Anticommuting sets for the Ising model in a tilted field on two triangles that share a side

Each site has a spin ½ with Pauli matrices X, Y, Z, and a string is a product of these. Enclose the lowest eigenvalue E₀ of
  (a) H = −2Z₁Z₂ − 2Z₁Z₃ − 3Z₂Z₃ − 2Z₂Z₄ − 2Z₃Z₄ − 4X₁ − 4X₂ − 4X₃ − 4X₄ − Z₁ − Z₂ − 2Z₃ − Z₄
  (b) H = 3Z₁Z₂ + 3Z₁Z₃ + 3Z₂Z₃ + Z₂Z₄ + Z₃Z₄ − 5X₁ − 5X₂ − 5X₃ − 5X₄ − Z₁ − Z₂ − Z₃ − Z₄

Bounds are rounded outwards (lower ones down, upper ones up). Percentages come from the rounded numbers as printed.

(a) Giving each term its own lowest eigenvalue, E₀ ≥ −32. These terms anticommute:
  Z₁Z₂ with X₁, X₂
  Z₁Z₃ with X₁, X₃
  Z₂Z₃ with X₂, X₃
  Z₂Z₄ with X₂, X₄
  Z₃Z₄ with X₃, X₄
  X₁ with Z₁
  X₂ with Z₂
  X₃ with Z₃
  X₄ with Z₄
A sum Σ aP of mutually anticommuting strings squares to Σ a², so it is at least −√(Σ a²). Splitting the terms into such groups,
  −4X₁ − 2Z₁Z₂ ≥ −√(16 + 4) = −2√5
  −4X₂ − 3Z₂Z₃ ≥ −√(16 + 9) = −5
  −4X₃ − 2Z₃ ≥ −√(16 + 4) = −2√5
  −4X₄ − 2Z₂Z₄ ≥ −√(16 + 4) = −2√5
  −Z₁ − Z₂ − 2Z₁Z₃ − Z₄ − 2Z₃Z₄ ≥ −7 (term by term)
and E₀ ≥ −12 − 6√5 ≥ −25.4165.

Putting a = ⟨P⟩ gives Σ⟨P⟩² ≤ 1 on any such set. These inequalities can be added with weights, even where the sets overlap. The weighted sets
  1 × {X₁, Z₁}
  1 × {X₂, Z₂}
  2 × {Z₁Z₂, X₁}
  2 × {X₃, Z₃}
  1 × {Z₁Z₃, X₁}
  1 × {Z₁Z₃, X₃}
  3 × {Z₂Z₃, X₂}
  1 × {X₄, Z₄}
  2 × {Z₂Z₄, X₄}
  1 × {Z₃Z₄, X₃}
  1 × {Z₃Z₄, X₄}
add up to 2⟨Z₁Z₂⟩² + 2⟨Z₁Z₃⟩² + 3⟨Z₂Z₃⟩² + 2⟨Z₂Z₄⟩² + 2⟨Z₃Z₄⟩² + 4⟨X₁⟩² + 4⟨X₂⟩² + 4⟨X₃⟩² + 4⟨X₄⟩² + ⟨Z₁⟩² + ⟨Z₂⟩² + 2⟨Z₃⟩² + ⟨Z₄⟩² ≤ 16. By Cauchy–Schwarz, with each squared coupling divided by its coefficient in that sum,
  ⟨H⟩² ≤ 16·(4/2 + 4/2 + 9/3 + 4/2 + 4/2 + 16/4 + 16/4 + 16/4 + 16/4 + 1 + 1 + 4/2 + 1) = 512,
so E₀ ≥ −16√2 ≥ −22.6275.

For an upper bound, take these blocks side by side (unnormalized, with Z = 1 on ↑):
  3|↑⟩ + |↓⟩ on site 1, with ⟨X₁⟩ = 3/5, ⟨Z₁⟩ = 4/5
  7|↑↑⟩ + 2|↑↓⟩ + 2|↓↑⟩ + |↓↓⟩ on sites 2 and 3, with ⟨X₂⟩ = ⟨X₃⟩ = 16/29, ⟨Z₂⟩ = ⟨Z₃⟩ = 24/29, ⟨Z₂Z₃⟩ = 21/29
  5|↑⟩ + 2|↓⟩ on site 4, with ⟨X₄⟩ = 20/29, ⟨Z₄⟩ = 21/29
A term's mean is the product of its parts' means in the blocks. This gives ⟨H⟩ = −2·(4/5)·(24/29) − 2·(4/5)·(24/29) − 3·(21/29) − 2·(24/29)·(21/29) − 2·(24/29)·(21/29) − 4·(3/5) − 4·(16/29) − 4·(16/29) − 4·(20/29) − 4/5 − 24/29 − 2·(24/29) − 21/29 ≤ −20.7971.

Hence −22.6275 ≤ E₀ ≤ −20.7971, a gap of 8.8% of the trial energy's depth below the spectrum's mean (at 0). Numerically (uncertified) E₀ ≈ −20.9903, so the lower bound has 89% of the slack. In the numerical ground state the sets have Σ⟨P⟩² ≈ 0.98, 0.97, 0.87, 0.97, 0.89, 0.67, 0.85, 0.98, 0.87, 0.67, 0.89. Equality in the bound would need, among other things, ⟨X₃⟩ ≈ 0.71, ⟨X₂⟩ ≈ 0.71 and ⟨Z₁Z₂⟩ ≈ 0.71, where that state has 0.51, 0.56 and 0.63.

(b) Term by term, E₀ ≥ −35. Grouping the terms,
  −5X₁ + 3Z₁Z₂ ≥ −√(25 + 9) = −√34
  −5X₂ + 3Z₂Z₃ ≥ −√(25 + 9) = −√34
  −5X₃ + 3Z₁Z₃ ≥ −√(25 + 9) = −√34
  −5X₄ − Z₄ ≥ −√(25 + 1) = −√26
  −Z₁ − Z₂ − Z₃ + Z₂Z₄ + Z₃Z₄ ≥ −5 (term by term)
and E₀ ≥ −5 − √26 − 3√34 ≥ −27.5919.

The weighted sets
  2 × {X₁, Z₁}
  2 × {X₂, Z₂}
  5 × {Z₁Z₂, X₁}
  2 × {X₃, Z₃}
  5 × {Z₁Z₃, X₃}
  5 × {Z₂Z₃, X₂}
  2 × {X₄, Z₄}
  2 × {Z₂Z₄, X₄}
  2 × {Z₃Z₄, X₄}
add up to 5⟨Z₁Z₂⟩² + 5⟨Z₁Z₃⟩² + 5⟨Z₂Z₃⟩² + 2⟨Z₂Z₄⟩² + 2⟨Z₃Z₄⟩² + 7⟨X₁⟩² + 7⟨X₂⟩² + 7⟨X₃⟩² + 6⟨X₄⟩² + 2⟨Z₁⟩² + 2⟨Z₂⟩² + 2⟨Z₃⟩² + 2⟨Z₄⟩² ≤ 27. By Cauchy–Schwarz,
  ⟨H⟩² ≤ 27·(9/5 + 9/5 + 9/5 + 1/2 + 1/2 + 25/7 + 25/7 + 25/7 + 25/6 + 1/2 + 1/2 + 1/2 + 1/2) = 44001/70,
so E₀ ≥ −25.0717.

For an upper bound, take these blocks side by side:
  4|↑↑↑⟩ + 6|↑↑↓⟩ + 6|↑↓↑⟩ + 5|↑↓↓⟩ + 6|↓↑↑⟩ + 5|↓↑↓⟩ + 5|↓↓↑⟩ + 3|↓↓↓⟩ on sites 1, 2 and 3, with ⟨X₁⟩ = ⟨X₂⟩ = ⟨X₃⟩ = 99/104, ⟨Z₁⟩ = ⟨Z₂⟩ = ⟨Z₃⟩ = 9/104, ⟨Z₁Z₂⟩ = ⟨Z₁Z₃⟩ = ⟨Z₂Z₃⟩ = −9/52
  5|↑⟩ + 4|↓⟩ on site 4, with ⟨X₄⟩ = 40/41, ⟨Z₄⟩ = 9/41
This gives ⟨H⟩ = 3·(−9/52) + 3·(−9/52) + 3·(−9/52) + (9/104)·(9/41) + (9/104)·(9/41) − 5·(99/104) − 5·(99/104) − 5·(99/104) − 5·(40/41) − 9/104 − 9/104 − 9/104 − 9/41 ≤ −21.1557.

Hence −25.0717 ≤ E₀ ≤ −21.1557, a gap of 19% of the trial energy's depth below the spectrum's mean (at 0). Numerically E₀ ≈ −21.2688, so the lower bound has 97% of the slack. In the ground state the sets have Σ⟨P⟩² ≈ 0.90, 0.90, 0.93, 0.90, 0.94, 0.93, 0.99, 0.96, 0.96. Equality in the bound would need, among other things, ⟨Z₂Z₃⟩ ≈ −0.65, ⟨Z₁Z₂⟩ ≈ −0.65 and ⟨Z₁Z₃⟩ ≈ −0.65, where that state has −0.17, −0.19 and −0.19.